Ground-state bootstrap of three planar rotors with dipole-like coupling

The angles φⱼ have period 2π, and nⱼ = −i ∂/∂φⱼ has no cut-off. H = n₁² + n₂² + n₃² + V, with
  V = cos φ₂ − 3 cos(φ₁ + φ₂) − 3 cos(φ₁ + φ₃) − cos(φ₁ − φ₃) − cos(φ₁ − φ₂).
Bound the ground energy E₀ on both sides.

Bounds, including derived ones, are rounded outwards (lower ones down, upper ones up). Gaps and growth factors come from the printed numbers.

The ground state is invariant under (φ₁, φ₂, φ₃) → (−φ₁, −φ₂, −φ₃). For an angle θ, write i[H, θ] = 2κm with [θ, m] = i, and V′ = i[m, V]. The stationarity of m sin tθ is the recursion 2κt⟨m cos tθ m⟩ = ⟨V′ sin tθ⟩ − ½κt³⟨cos tθ⟩. For instance, at t = 1:
  θ = φ₁ + φ₂: κ = 2, m = 0.5n₁ + 0.5n₂, V′ = −0.5 sin φ₂ + 3 sin(φ₁ + φ₂) + 1.5 sin(φ₁ + φ₃) + 0.5 sin(φ₁ − φ₃)
    ⟨m cos θ m⟩ = (6 − ⟨cos φ₁⟩ − 4⟨cos(φ₁ + φ₂)⟩ + ⟨cos(φ₂ + φ₃)⟩ + 3⟨cos(φ₂ − φ₃)⟩ + ⟨cos(φ₁ + 2φ₂)⟩ − 6⟨cos(2φ₁ + 2φ₂)⟩ − 3⟨cos(2φ₁ + φ₂ + φ₃)⟩ − ⟨cos(2φ₁ + φ₂ − φ₃)⟩)/16
  θ = φ₁ + φ₃: κ = 2, m = 0.5n₁ + 0.5n₃, V′ = 1.5 sin(φ₁ + φ₂) + 3 sin(φ₁ + φ₃) + 0.5 sin(φ₁ − φ₂)
    ⟨m cos θ m⟩ = (6 − 4⟨cos(φ₁ + φ₃)⟩ + ⟨cos(φ₂ + φ₃)⟩ + 3⟨cos(φ₂ − φ₃)⟩ − 3⟨cos(2φ₁ + φ₂ + φ₃)⟩ − 6⟨cos(2φ₁ + 2φ₃)⟩ − ⟨cos(2φ₁ − φ₂ + φ₃)⟩)/16
  θ = φ₁ − φ₃: κ = 2, m = 0.5n₁ − 0.5n₃, V′ = 1.5 sin(φ₁ + φ₂) + sin(φ₁ − φ₃) + 0.5 sin(φ₁ − φ₂)
    ⟨m cos θ m⟩ = (2 − 4⟨cos(φ₁ − φ₃)⟩ + 3⟨cos(φ₂ + φ₃)⟩ + ⟨cos(φ₂ − φ₃)⟩ − 3⟨cos(2φ₁ + φ₂ − φ₃)⟩ − 2⟨cos(2φ₁ − 2φ₃)⟩ − ⟨cos(2φ₁ − φ₂ − φ₃)⟩)/16

For a real periodic F, H is the local energy ε = (H exp F)/exp F plus a positive form in the operators ∂ⱼ − ∂ⱼF. Take
  F = −0.7 cos φ₂ + 0.5 cos(φ₁ + φ₂) + 0.7 cos(φ₁ + φ₃) + 0.4 cos(φ₁ − φ₃) + 0.2 cos(φ₁ − φ₂)
  ∂₁F = −0.5 sin(φ₁ + φ₂) − 0.7 sin(φ₁ + φ₃) − 0.4 sin(φ₁ − φ₃) − 0.2 sin(φ₁ − φ₂)
  ∂₂F = 0.7 sin φ₂ − 0.5 sin(φ₁ + φ₂) + 0.2 sin(φ₁ − φ₂)
  ∂₃F = −0.7 sin(φ₁ + φ₃) + 0.4 sin(φ₁ − φ₃)
  ε = −1.185 + 0.49 cos φ₁ + 0.3 cos φ₂ − 2 cos(φ₁ + φ₂) − 1.6 cos(φ₁ + φ₃) − 0.2 cos(φ₁ − φ₃) − 0.6 cos(φ₁ − φ₂) + 0.245 cos 2φ₂ − 0.34 cos(φ₂ + φ₃) − 0.43 cos(φ₂ − φ₃) − 0.35 cos(φ₁ + 2φ₂) − 0.14 cos(φ₁ − 2φ₂) + 0.25 cos(2φ₁ + 2φ₂) + 0.35 cos(2φ₁ + φ₂ + φ₃) + 0.2 cos(2φ₁ + φ₂ − φ₃) + 0.49 cos(2φ₁ + 2φ₃) + 0.16 cos(2φ₁ − 2φ₃) + 0.14 cos(2φ₁ − φ₂ + φ₃) + 0.08 cos(2φ₁ − φ₂ − φ₃) + 0.04 cos(2φ₁ − 2φ₂)
A sum of squares proves ε ≥ −5.15, so E₀ ≥ −5.15.

At level L, an operator O combines products of up to L of V's exponentials, and of up to L − 1 with one nⱼ. Every state has ⟨O†O⟩ ≥ 0, and the ground state is stationary and has ⟨O†[H, O]⟩ ≥ 0 too. The least and greatest ⟨H⟩ that they allow bound E₀, by exactly checked semidefinite duals. The gap is from the lower bound to the best trial energy, relative to the energy gained from V, −E₀ ≈ 4.49.

L | operators | lower, from ⟨O†O⟩ alone | lower | upper | gap | seconds
1 | 14 | −4.97 | −4.85 | none | 0.081 | 0.1
2 | 84 | −4.508 | −4.4956 | −1.84 | 0.0021 | 20

Trial states give E₀ ≤ −4.38 (a product state) and E₀ ≤ −4.4862 (all |nⱼ| ≤ 9). With constraints left out at level 2:

restriction | lower | distance from the best trial energy grows by
no exponential multiplies an nⱼ | −4.562 | ×8.1
no product of two exponentials | −4.537 | ×5.4
no new operator uses φ₁ − φ₃ | −4.503 | ×1.8

The constraints bound other means too. The last two columns are uncertified.

mean of | certified at level 2, with ⟨H⟩ ≤ the trial energy | an optimum of ⟨O†O⟩ ≥ 0 at level 1 | product state
cos(φ₁ − φ₂) | [0.641, 0.655] | 0.67 | 0.72
cos(φ₁ + φ₂) | [0.7416, 0.7494] | 0.75 | 0.72
cos(φ₁ − φ₃) | [0.610, 0.627] | 0.67 | 0.70
cos(φ₁ + φ₃) | [0.727, 0.738] | 0.74 | 0.70

O = −sin φ₂ − 0.4 sin(φ₁ + φ₂) + 0.3 sin(φ₁ + φ₃) − 0.5 sin(φ₁ − φ₃) − 0.1 sin(φ₁ − φ₂) has zero mean, ⟨O[H, O]⟩ ≤ 1.046 and ⟨O²⟩ ≥ 0.445, so E₁ − E₀ ≤ 2.351 (diagonalization gives 1.575). Second-order perturbation theory gives −5.50, which is provably too low. The harmonic approximation min V + ½Σω, with min V ≈ −9 and ω ≈ 2.37, 3.03, 4.38, gives −4.11, which is provably too high.